An electron in a layer with a Coulomb-like wall potential, an electric field and a magnetic field: hypervirial bounds

In effective atomic units, H = −½ d²/dz² − 1/z − ½z + ½z² acts in the 1D continuum region 0 < z < 3, with ψ = 0 on both walls. The electric force is 0.5, towards the right wall. A magnetic field B = 1 lies in the plane of the walls, and the momentum along them centres its parabola at z = 0. Use moments of the density to locate E, the lowest level, and its force on the wall at z = R = 3, meaning −∂E/∂R at fixed potential.

Bounds, including intermediate ones, are rounded outwards (lower ones down, upper ones up), and the e at which the search starts is rounded down. Gaps come from the printed numbers.

With z = 3x and e = 18E, u = ψ obeys −u″ + Qu = eu, where Q = −6/x − 27x + 81x². Let ∫u² dx = 1 and w = u′(1)². For g(0) = 0, the commutator with g∂ + ∂g gives ⟨Dg⟩ = g(1)w, where Dg = ½g‴ + 2(e − Q)g′ − Q′g. So
  g = x: w = 2e + 6⟨1/x⟩ + 81⟨x⟩ − 324⟨x²⟩
  g = x²: w = 4e⟨x⟩ + 18 + 135⟨x²⟩ − 486⟨x³⟩
  g = x³: w = 6e⟨x²⟩ + 3 + 30⟨x⟩ + 189⟨x³⟩ − 648⟨x⁴⟩
  g = x⁴: w = 8e⟨x³⟩ + 12⟨x⟩ + 42⟨x²⟩ + 243⟨x⁴⟩ − 810⟨x⁵⟩
  g = x⁵: w = 10e⟨x⁴⟩ + 30⟨x²⟩ + 54⟨x³⟩ + 297⟨x⁵⟩ − 972⟨x⁶⟩
  g = x⁶: w = 12e⟨x⁵⟩ + 60⟨x³⟩ + 66⟨x⁴⟩ + 351⟨x⁶⟩ − 1134⟨x⁷⟩
  g = x⁷: w = 14e⟨x⁶⟩ + 105⟨x⁴⟩ + 78⟨x⁵⟩ + 405⟨x⁷⟩ − 1296⟨x⁸⟩
If Dg > 0 inside and g(1) ≤ 0, the two sides have opposite signs, so no level has that e. Dg is linear in e, so checking two energies excludes all between. The windows below are placed knowing the levels, from local-energy bounds.

The terms −½z + ½z² are at least −0.125. Removing the wall at z = 3 lowers every level, to the Coulomb level n = 1, so E ≥ −1²/(2·1²) − 0.125 = −0.6250. The search therefore starts at e = −12.

g = x − 22x² + 88x³ − 154x⁴ + 129x⁵ − 43x⁶ has g(1) = −1 and
  x·Dg = e(2x − 88x² + 528x³ − 1232x⁴ + 1290x⁵ − 516x⁶) + 6 − 132x + 873x² − 5892x³ + 31710x⁴ − 97284x⁵ + 163053x⁶ − 140481x⁷ + 48762x⁸.
At e = −12 that is 6 − 156x + 1929x² − 12228x³ + 46494x⁴ − 112764x⁵ + 169245x⁶ − 140481x⁷ + 48762x⁸, which stays above 0.17 on 0 < x < 1, coming closest near x = 0.42.
At e = −9 that is 6 − 150x + 1665x² − 10644x³ + 42798x⁴ − 108894x⁵ + 167697x⁶ − 140481x⁷ + 48762x⁸, which stays above 0.11 on 0 < x < 1, coming closest near x = 0.16.
This excludes −12 ≤ e ≤ −9.

g = x − 68x² + 336x³ − 717x⁴ + 796x⁵ − 455x⁶ + 106x⁷ has g(1) = −1 and
  x·Dg = e(2x − 272x² + 2016x³ − 5736x⁴ + 7960x⁵ − 5460x⁶ + 1484x⁷) + 6 − 216x + 1557x² − 15738x³ + 112236x⁴ − 410859x⁵ + 825450x⁶ − 933417x⁷ + 558900x⁸ − 137376x⁹.
At e = −9 that is 6 − 234x + 4005x² − 33882x³ + 163860x⁴ − 482499x⁵ + 874590x⁶ − 946773x⁷ + 558900x⁸ − 137376x⁹, which stays above 0.17 on 0 < x < 1, coming closest near x = 0.40.
At e = −8 that is 6 − 232x + 3733x² − 31866x³ + 158124x⁴ − 474539x⁵ + 869130x⁶ − 945289x⁷ + 558900x⁸ − 137376x⁹, which stays above 0.022 on 0 < x < 1, coming closest near x = 0.20.
This excludes −9 ≤ e ≤ −8.

g = −12x² + 88x³ − 243x⁴ + 326x⁵ − 216x⁶ + 57x⁷ has g(1) = 0 and
  x·Dg = e(−48x² + 528x³ − 1944x⁴ + 3260x⁵ − 2592x⁶ + 798x⁷) + 48x − 276x² − 2046x³ + 27108x⁴ − 124344x⁵ + 298098x⁶ − 392688x⁷ + 268029x⁸ − 73872x⁹.
At e = 4 that is 48x − 468x² + 66x³ + 19332x⁴ − 111304x⁵ + 287730x⁶ − 389496x⁷ + 268029x⁸ − 73872x⁹, which stays above 0.65x on 0 < x < 1, coming closest near x = 0.44.
At e = 12 that is 48x − 852x² + 4290x³ + 3780x⁴ − 85224x⁵ + 266994x⁶ − 383112x⁷ + 268029x⁸ − 73872x⁹, which stays above 1.8x on 0 < x < 1, coming closest near x = 0.58.
This excludes 4 ≤ e ≤ 12.

Local-energy bounds show that the lowest level is the only one between e = −8 and 4, with the next Δ ≈ 37.9 higher. For each degree of g, linear programs extend chains of excluded windows inwards from those two values until the steps become small, each aimed part of the way to the known level and checked exactly. On what is left, any g with g(1) = 1 puts w between the extremes of Dg.
degree | new windows | e ≥ | e ≤ | gap/Δ | w ≥ | w ≤ | seconds
4 | 0 | −8 | 4 | 0.32 | 0.0 | 7.6 | 0.06
6 | 1 | −8 | 4 | 0.32 | 0.0 | 3.3 | 0.09
8 | 13 | −6.1 | −2.0 | 0.11 | 0.0 | 1.8 | 0.3
10 | 4 | −6.0 | −2.6 | 0.090 | 0.0 | 1.3 | 0.2
12 | 25 | −5.6 | −4.4 | 0.032 | 0.75 | 0.97 | 0.7
14 | 8 | −5.41 | −4.56 | 0.022 | 0.82 | 0.93 | 0.5
16 | 4 | −5.26 | −4.58 | 0.018 | 0.840 | 0.919 | 0.4
The best of these give −0.293 ≤ E ≤ −0.254, and the force w/(2R³) = w/54 lies between 0.0155 and 0.0171.

The eigenfunction has e ≈ −4.999, ⟨1/x⟩ ≈ 4.264, ⟨x⟩ ≈ 0.3199 and ⟨x²⟩ ≈ 0.1254 (uncertified), so the first relation reads w ≈ −9.998 + 25.584 + 25.912 − 40.630 ≈ 0.87.